Ground-state bootstrap of a soft mode with two components

On the whole of ℝ², with ħ = 1, H = ½(p_x² + p_y²) + V and
  V = 0.5(x² + y²) + 0.5(x² + y²)² − 0.25x²y² − (x + y).
Bound the ground energy E₀ on both sides.

Bounds, including derived ones, are rounded outwards (lower ones down, upper ones up). Widths and growth factors come from the printed numbers, and keep two significant digits.

Expanded, V = 0.5x⁴ + 0.75x²y² + 0.5y⁴ + 0.5x² + 0.5y² − x − y. The ground state is invariant under (x, y) → (y, x). The partial derivatives of V are
  V_x = 2x³ + 1.5xy² + x − 1
  V_y = 1.5x²y + 2y³ + y − 1
Stationarity, ⟨[H, O]⟩ = 0, gives
  O = xp_x: ⟨p_x²⟩ = 2⟨x⁴⟩ + 1.5⟨x²y²⟩ + ⟨x²⟩ − ⟨x⟩
  O = p_x: 2⟨x³⟩ + 1.5⟨xy²⟩ + ⟨x⟩ − 1 = 0
So E₀ = ⟨ε⟩, with ε = 1.5x⁴ + 2.25x²y² + 1.5y⁴ + x² + y² − 1.5x − 1.5y.

Every state has ⟨O†O⟩ ≥ 0, and the ground state also has ⟨O†[H, O]⟩ ≥ 0, as O cannot lower its energy. For O = ∂_x + W, with a polynomial W, these are ⟨P⟩ ≥ 0 and ⟨N⟩ ≥ 0, where
  P = xV_x + W² − W_x, N = ½V_xx − 2WV_x + 0.5|∇W|², and likewise in the other variables.

From below:
  O = ∂_x − 0.61 + 1.4x − 0.06y + 0.34x² + 0.24y²: P₁ = 2.1156x⁴ + 1.6632x²y² + 0.0576y⁴ + 0.952x³ − 0.0408x²y + 0.672xy² − 0.0288y³ + 2.5452x² − 0.168xy − 0.2892y² − 3.388x + 0.0732y − 1.0279
  O = ∂_y − 0.61 − 0.06x + 1.4y + 0.24x² + 0.34y²: P₂ = 0.0576x⁴ + 1.6632x²y² + 2.1156y⁴ − 0.0288x³ + 0.672x²y − 0.0408xy² + 0.952y³ − 0.2892x² − 0.168xy + 2.5452y² + 0.0732x − 3.388y − 1.0279
  ε − 0.5P₁ − 0.5P₂ = 0.4134x⁴ + 0.5868x²y² + 0.4134y⁴ − 0.4616x³ − 0.3156x²y − 0.3156xy² − 0.4616y³ − 0.128x² + 0.168xy − 0.128y² + 0.1574x + 0.1574y + 1.0279
This equals 0.97 + vᵀGv, where the positive pivots of G's Gaussian elimination show that it is a sum of squares:
  v = (y², x², y, x, 1), G = [0.4134, 0.2934, −0.2308, −0.1578, −0.14; 0.2934, 0.4134, −0.1578, −0.2308, −0.14; −0.2308, −0.1578, 0.152, 0.084, 0.0787; −0.1578, −0.2308, 0.084, 0.152, 0.0787; −0.14, −0.14, 0.0787, 0.0787, 0.0579], pivots ≈ 0.41, 0.21, 0.023, 0.023, 0.0022
Hence E₀ ≥ 0.97.

From above:
  O = ∂_x + 2.2x: N₃ = −8.8x⁴ − 6.6x²y² − 1.4x² + 0.75y² + 4.4x + 2.92
  O = ∂_y + 2.2y: N₄ = −6.6x²y² − 8.8y⁴ + 0.75x² − 1.4y² + 4.4y + 2.92
  −ε − 0.25N₃ − 0.25N₄ − 0.18V_x − 0.18V_y = 0.7x⁴ + 1.05x²y² + 0.7y⁴ − 0.36x³ − 0.27x²y − 0.27xy² − 0.36y³ − 0.8375x² − 0.8375y² + 0.22x + 0.22y − 1.1
This equals −1.48 + vᵀGv:
  v = (y², x², y, x, 1), G = [0.7, 0.525, −0.18, −0.135, −0.47; 0.525, 0.7, −0.135, −0.18, −0.47; −0.18, −0.135, 0.1025, 0, 0.11; −0.135, −0.18, 0, 0.1025, 0.11; −0.47, −0.47, 0.11, 0.11, 0.38], pivots ≈ 0.70, 0.31, 0.056, 0.035, 0.0084
Hence E₀ ≤ 1.48.

Give weight 1 to x and y and weight 2 to each momentum. Both conditions, for all O up to a total weight, and stationarity, for products of two such O, form a semidefinite program in the moments. Its least and greatest ⟨H⟩ bound E₀, and its duals are checked exactly. The width between the bounds is relative to the zero-point energy, E₀ − min V ≈ 1.78.

constraints | free moments | lower | upper | width | seconds
⟨V⟩ with position moments only | 8 | −0.6417 | none | — | 0.02
weight 2, without ⟨O†[H, O]⟩ ≥ 0 | 7 | 0.99 | none | — | 0.02
weight 2 (8 operators) | 10 | 0.99 | 1.40 | 0.23 | 0.04
weight 3 (16 operators) | 20 | 1.1324 | 1.1444 | 0.0067 | 0.07
weight 4 (30 operators) | 30 | 1.1343829 | 1.13449 | 6.0×10⁻⁵ | 0.2
weight 5 (50 operators) | 48 | 1.13438915 | 1.13438921 | 3.4×10⁻⁸ | 0.7

Trial states give E₀ ≤ 1.1382 (Hartree product) and E₀ ≤ 1.13438917 (44 oscillator states a variable). The bootstrap's upper bound passes the first at weight 4.

With constraints left out at weight 4, each bound's distance from the opposite end of the best interval, [1.13438915, 1.13438917], grows by the factor in brackets:

restriction | lower | upper
momenta appear in no product | 1.1274 (×1100) | 1.39 (×2500)
no O above weight 2 mixes variables | 1.1323 (×330) | 1.1396 (×52)
⟨O†O⟩ only without momenta | 1.00 (×21000) | 1.145 (×110)
⟨O†[H, O]⟩ ≥ 0 only to weight 3, stationarity kept | 1.13354 (×140) | 1.1439 (×94)
⟨O†O⟩ only to weight 3 | 1.13405 (×54) | 1.1363 (×19)

The same constraints bound other means. The further columns are uncertified.

mean of | certified at weight 4 | a loose optimum at weight 2, without ⟨O†[H, O]⟩ ≥ 0 | Hartree product state
x | [0.31206, 0.31217] | 0.28 | 0.31
x² | [0.36611, 0.36619] | 0.39 | 0.36
xy | [0.08980, 0.08988] | 0.066 | 0.096
x⁴ | [0.35291, 0.35307] | 0.25 | 0.35
p_x² | [0.94627, 0.94644] | 0.82 | 0.95

O = x − y − 0.05x² + 0.05y² − 0.04x³ + 0.04x²y − 0.04xy² + 0.04y³ has zero mean, ⟨O[H, O]⟩ ≤ 0.8498 and ⟨O²⟩ ≥ 0.4725, so E₁ − E₀ ≤ 1.799 (diagonalization gives 1.797). The variance of x is at least 0.268, so the dipole sum rule makes its polarizability at least 4 × 0.268² ≥ 0.287. The harmonic approximation min V + ½Σω, with min V ≈ −0.6417 and ω ≈ 1.484, 1.951, gives 1.0758, which is provably too low.